Rydberg blockade on a king's graph with vacancies (14 atoms), at detuning Δ = 4

14 atoms sit on a square grid of spacing 1 (dots are empty):
  1  2  3  4
  5  6  7  8
  9 10 11 12
  .  . 13 14
A radius of 1.6 blockades 35 pairs. No such pair may be doubly excited. In units of half the Rabi frequency, H = −Σ σˣᵢ − Δk on the allowed configurations, where k counts excited atoms and Δ = 4. Bound the lowest energy E₀.

Bounds, including those on Hψ/ψ, ⟨k⟩ and the cliques' levels, are rounded outwards (lower ones down, upper ones up). Widths come from the printed bounds.

Keeping the blockade only inside the cliques {1,2,5,6}, {3,4,7,8}, {9,10}, {11,12,13,14} enlarges the space, which can only lower the energy. Each clique is then a superatom whose drive grows as √size, with lowest level −(4 + √(16 + 4×4))/2 > −4.829 and −(4 + √(16 + 4×2))/2 > −4.45, so E₀ ≥ −3×4.829 − 4.45 = −18.937.

Off-diagonal elements are ≤ 0, so E₀ ≥ min Hψ/ψ for any ψ > 0 (Barta). The N(k) configurations with k excitations leave at most F(k) atoms free to be excited. Take ψ = 1.2ᵏ. Then Hψ/ψ (last column) is lowest for an excited set that leaves the most free:
k | N | such a set | its free atoms | F | −k/1.2 − 4k − 1.2F ≥
0 | 1 | {} | {1…14} | 14 | −16.8
1 | 14 | {1} | {3,4,7…14} | 10 | −16.84
2 | 56 | {1,9} | {3,4,7,8,11,12,13,14} | 8 | −19.27
3 | 75 | {1,3,9} | {11,12,13,14} | 4 | −19.3
4 | 26 | {1,3,9,11} | {} | 0 | −19.34
So this ψ gives E₀ ≥ −19.34. From above, ψ = 2.7ᵏ weights the rows by N×7.29ᵏ ≈ 1, 102, 2976, 29,057, 73,432. The unrounded weights give ⟨k⟩ ≥ 3.665, so E₀ ≤ −(4 + 2/2.7)⟨k⟩ ≤ −17.37.

Now let ψ be any function of k. Barta gives E₀ ≥ −19.29 if every ratio r(k) = ψ(k+1)/ψ(k) has F(k)r(k) ≤ 19.29 − 4k − k/r(k−1). Rounding each down:
  r(0) = 19.29/14 → 1.377
  r(1) = (19.29 − 4 − 1/1.377)/10 → 1.456
  r(2) = (19.29 − 8 − 2/1.456)/8 → 1.239
  r(3) = (19.29 − 12 − 3/1.239)/4 → 1.217
and finally 19.29 − 16 − 4/1.217 ≈ 0.0032 ≥ 0. This is a tridiagonal eigenproblem with squared off-diagonals (k+1)F(k) = 14, 20, 24, 16. Rayleigh's upper bound replaces F(k) by its mean (k+1)N(k+1)/N(k), giving 14, 2²×56/14 ≈ 16.0, 3²×75/56 ≈ 12.1, 4²×26/75 ≈ 5.55.

Or each excited atom brings its own factor:
atoms | neighbours | factor | true occupation ≈
1 | 1: {2,5,6} | 2.16 | 0.76
4 | 4: {3,7,8} | 1.22 | 0.46
9 | 9: {5,6,10} | 2.16 | 0.83
14 | 14: {11,12,13} | 1.22 | 0.39
13 | 13: {10,11,12,14} | 1.2 | 0.24
2 | 2: {1,3,5,6,7} | 2.09 | 0.16
3 | 3: {2,4,6,7,8} | 1.2 | 0.22
5 | 5: {1,2,6,9,10} | 0.2 | 0.0003
8 | 8: {3,4,7,11,12} | 1.22 | 0.13
12 | 12: {7,8,11,13,14} | 1.22 | 0.14
10 | 10: {5,6,7,9,11,13} | 2.1 | 0.10
11 | 11: {6,7,8,10,12,13,14} | 1.2 | 0.10
6 | 6: {1,2,3,5,7,9,10,11} | 0.2 | 0.0002
7 | 7: {2,3,4,6,8,10,11,12} | 1.19 | 0.06
Of the 172 configurations, none is worse than the first of these three:
  {5,7,13} excited, none free: −12 − 1/0.2 − 1/1.19 − 1/1.2 ≥ −18.674
  {3,5} excited, {11,12,13,14} free: −8 − 1/1.2 − 1/0.2 − 2×1.2 − 2×1.22 ≥ −18.674
  {5} excited, {3,4,7,8,11,12,13,14} free: −4 − 1/0.2 − 3×1.2 − 4×1.22 − 1.19 ≥ −18.670
So E₀ ≥ −18.674, against −19.34 with one factor.

Barta's and Rayleigh's bounds, each optimized separately, with parameters counted after symmetry and widths relative to the 2.0484 that driving provably gains below −16:
  ψ(k), from the two tridiagonal eigenvalues (4 parameters): [−19.2876, −17.4111], 92%
  a factor per excited atom (14 parameters): [−18.5942, −17.9840], 30%
  × a function of k (17 parameters): [−18.5606, −17.9852], 28%
  × a factor per free atom (27 parameters, 0.1 s): [−18.1447, −18.0458], 4.8%
  × pair factors at distance 2 in the blockade graph (58 parameters, 0.1 s): [−18.1185, −18.0468], 3.5%
  eigenvector (all 172 configurations): [−18.0485, −18.0484]

Eigenvectors also give E₀ ≥ −17.1552 at Δ = 3.75 and −18.9511 at 4.25. By concavity in Δ, the ground state's ⟨k⟩ lies between 4(18.0484 − 17.1552) = 3.5728 and 4(18.9511 − 18.0484) = 3.6108. So a measurement finds one of the 26 maximum independent sets with probability ≥ ⟨k⟩ − 3 ≥ 0.5728 (numerically 0.65).